The curvature of the energy in N for hard-core bosons on a graph of seven sites and eight bonds

The bonds ⟨ij⟩ are 1–2, 1–3, 2–3, 3–4, 4–5, 5–6, 5–7, 6–7. N bosons, at most one to a site, have H = Σ [V nᵢnⱼ − t(bᵢ†bⱼ + bⱼ†bᵢ)]. With E(N) the lowest eigenvalue, is G = E(N + 1) + E(N − 1) − 2E(N) positive?
  (a) N = 2; t = 1; V = −4
  (b) N = 2; t = 1 on 1–2, 6–7 and 3 elsewhere; V = 6 on 1–2, 3–4, 4–5, 6–7 and 1 elsewhere

Bounds are rounded outwards (lower ones down, upper ones up). Percentages come from the rounded numbers as printed.

(a) Take N = 1. No off-diagonal element is positive, so by Perron–Frobenius some ground state is nonnegative and has every symmetry. Up to the site permutations (1 6 2 7)(3 5) and (1 2), the amplitudes (with their weights) are ψ₁ on 1000000 (4), ψ₂ on 0010000 (2), ψ₃ on 0001000 (1). The weight w counts the configurations that share an amplitude. H is symmetric for the squared norm Σ wψ², and ⟨H⟩ = Σ wψ(Hψ)/Σ wψ². On the amplitudes, H acts as
  (Hψ)₁ = −ψ₁ − ψ₂
  (Hψ)₂ = −2ψ₁ − ψ₃
  (Hψ)₃ = −2ψ₂
For any positive ψ, the lowest level is a weighted average of the entry-by-entry ratios Hψ/ψ, as the overlap of ψ with that nonnegative ground state shows. So the least ratio is a lower bound (Barta), while ⟨H⟩ is an upper bound. ψ = (26, 35, 30) gives Hψ = (−61, −82, −70), with ratios of about −2.35, −2.34, −2.33. The least gives E(1) ≥ −61/26 ≥ −2.3462, and ⟨H⟩ = (−6344 − 5740 − 2100)/(2704 + 2450 + 900) = −2364/1009 ≤ −2.3429.

Take N = 2. The amplitudes (with their weights) are ψ₁ on 1100000 (2), ψ₂ on 1010000 (4), ψ₃ on 1001000 (4), ψ₄ on 1000100 (4), ψ₅ on 1000010 (4), ψ₆ on 0011000 (2), ψ₇ on 0010100 (1). Now
  (Hψ)₁ = −4ψ₁ − 2ψ₂
  (Hψ)₂ = −ψ₁ − 5ψ₂ − ψ₃
  (Hψ)₃ = −ψ₂ − ψ₃ − ψ₄ − ψ₆
  (Hψ)₄ = −ψ₃ − ψ₄ − 2ψ₅ − ψ₇
  (Hψ)₅ = −2ψ₄ − 2ψ₅
  (Hψ)₆ = −2ψ₃ − 4ψ₆ − ψ₇
  (Hψ)₇ = −4ψ₄ − 2ψ₆
ψ = (31, 34, 10, 5, 3, 13, 8) gives Hψ = (−192, −211, −62, −29, −16, −80, −46), with ratios of about −6.19, −6.21, −6.2, −5.8, −5.33, −6.15, −5.75. The least gives E(2) ≥ −211/34 ≥ −6.2059, and ⟨H⟩ = (−11904 − 28696 − 2480 − 580 − 192 − 2080 − 368)/(1922 + 4624 + 400 + 100 + 36 + 338 + 64) ≤ −6.1865.

Take N = 3. The amplitudes (with their weights) are ψ₁ on 1110000 (2), ψ₂ on 1101000 (2), ψ₃ on 1100100 (2), ψ₄ on 1100010 (4), ψ₅ on 1011000 (4), ψ₆ on 1010100 (4), ψ₇ on 1010010 (8), ψ₈ on 1001100 (4), ψ₉ on 1001010 (4), ψ₁₀ on 0011100 (1). Now
  (Hψ)₁ = −12ψ₁ − ψ₂
  (Hψ)₂ = −ψ₁ − 4ψ₂ − ψ₃ − 2ψ₅
  (Hψ)₃ = −ψ₂ − 4ψ₃ − 2ψ₄ − 2ψ₆
  (Hψ)₄ = −ψ₃ − 5ψ₄ − 2ψ₇
  (Hψ)₅ = −ψ₂ − 9ψ₅ − ψ₆
  (Hψ)₆ = −ψ₃ − ψ₅ − 5ψ₆ − 2ψ₇ − ψ₈
  (Hψ)₇ = −ψ₄ − ψ₆ − 6ψ₇ − ψ₉
  (Hψ)₈ = −ψ₆ − 5ψ₈ − 2ψ₉ − ψ₁₀
  (Hψ)₉ = −2ψ₇ − 2ψ₈ − 2ψ₉
  (Hψ)₁₀ = −4ψ₈ − 8ψ₁₀
ψ = (34, 5, 2, 1, 2, 1, 1, 1, 1, 1) gives Hψ = (−413, −60, −17, −9, −24, −12, −9, −9, −6, −12), with ratios of about −12.15, −12, −8.5, −9, −12, −12, −9, −9, −6, −12. The least gives E(3) ≥ −413/34 ≥ −12.1471, and ⟨H⟩ = (−28084 − 600 − 68 − 36 − 192 − 48 − 72 − 36 − 24 − 12)/(2312 + 50 + 8 + 4 + 16 + 4 + 8 + 4 + 4 + 1) ≤ −12.0995.

Hence G ≥ −12.1471 − 2.3462 − 2·(−6.1865) = −2.1203 and G ≤ −12.0995 − 2.3429 − 2·(−6.2059) = −2.0306, a range of 4.3% of the uncertified numerical value −2.098. So G < 0, and N = 2 minimizes E − μN at no chemical potential μ.

(b) Take N = 1. Up to the site permutations (1 6 2 7)(3 5) and (1 2), the amplitudes (with their weights) are ψ₁ on 1000000 (4), ψ₂ on 0010000 (2), ψ₃ on 0001000 (1). Now
  (Hψ)₁ = −ψ₁ − 3ψ₂
  (Hψ)₂ = −6ψ₁ − 3ψ₃
  (Hψ)₃ = −6ψ₂
ψ = (12, 21, 20) gives Hψ = (−75, −132, −126), with ratios of about −6.25, −6.29, −6.3. The least gives E(1) ≥ −63/10 = −6.3, and ⟨H⟩ = (−3600 − 5544 − 2520)/(576 + 882 + 400) = −5832/929 ≤ −6.2777.

Take N = 2. The amplitudes (with their weights) are ψ₁ on 1100000 (2), ψ₂ on 1010000 (4), ψ₃ on 1001000 (4), ψ₄ on 1000100 (4), ψ₅ on 1000010 (4), ψ₆ on 0011000 (2), ψ₇ on 0010100 (1). Now
  (Hψ)₁ = 6ψ₁ − 6ψ₂
  (Hψ)₂ = −3ψ₁ − 3ψ₃
  (Hψ)₃ = −3ψ₂ − ψ₃ − 3ψ₄ − 3ψ₆
  (Hψ)₄ = −3ψ₃ − ψ₄ − 6ψ₅ − 3ψ₇
  (Hψ)₅ = −6ψ₄ − 2ψ₅
  (Hψ)₆ = −6ψ₃ + 6ψ₆ − 3ψ₇
  (Hψ)₇ = −12ψ₄ − 6ψ₆
ψ = (2, 3, 8, 16, 11, 7, 22) gives Hψ = (−6, −30, −86, −172, −118, −72, −234), with ratios of about −3, −10, −10.75, −10.75, −10.73, −10.29, −10.64. The least gives E(2) ≥ −43/4 = −10.75, and ⟨H⟩ = (−24 − 360 − 2752 − 11008 − 5192 − 1008 − 5148)/(8 + 36 + 256 + 1024 + 484 + 98 + 484) ≤ −10.6661.

Take N = 3. The amplitudes (with their weights) are ψ₁ on 1110000 (2), ψ₂ on 1101000 (2), ψ₃ on 1100100 (2), ψ₄ on 1100010 (4), ψ₅ on 1011000 (4), ψ₆ on 1010100 (4), ψ₇ on 1010010 (8), ψ₈ on 1001100 (4), ψ₉ on 1001010 (4), ψ₁₀ on 0011100 (1). Now
  (Hψ)₁ = 8ψ₁ − 3ψ₂
  (Hψ)₂ = −3ψ₁ + 6ψ₂ − 3ψ₃ − 6ψ₅
  (Hψ)₃ = −3ψ₂ + 6ψ₃ − 6ψ₄ − 6ψ₆
  (Hψ)₄ = −3ψ₃ + 5ψ₄ − 6ψ₇
  (Hψ)₅ = −3ψ₂ + 6ψ₅ − 3ψ₆
  (Hψ)₆ = −3ψ₃ − 3ψ₅ − 6ψ₇ − 3ψ₈
  (Hψ)₇ = −3ψ₄ − 3ψ₆ − ψ₇ − 3ψ₉
  (Hψ)₈ = −3ψ₆ + 5ψ₈ − 6ψ₉ − 3ψ₁₀
  (Hψ)₉ = −6ψ₇ − 6ψ₈ − 2ψ₉
  (Hψ)₁₀ = −12ψ₈ + 12ψ₁₀
ψ = (1, 6, 15, 12, 6, 25, 22, 19, 30, 11) gives Hψ = (−10, −48, −150, −117, −57, −252, −223, −193, −306, −96), with ratios of about −10, −8, −10, −9.75, −9.5, −10.08, −10.14, −10.16, −10.2, −8.73. The least gives E(3) ≥ −51/5 = −10.2, and ⟨H⟩ = (−20 − 576 − 4500 − 5616 − 1368 − 25200 − 39248 − 14668 − 36720 − 1056)/(2 + 72 + 450 + 576 + 144 + 2500 + 3872 + 1444 + 3600 + 121) ≤ −10.0909.

Hence G ≥ −10.2 − 6.3 − 2·(−10.6661) = 4.8322 and G ≤ −10.0909 − 6.2777 − 2·(−10.75) = 5.1314, a range of 6.0% of the numerical value 4.993. So G > 0, and at any chemical potential μ strictly between −4.3661 and 0.4661, E − μN is lower at N = 2 than at 1 or 3.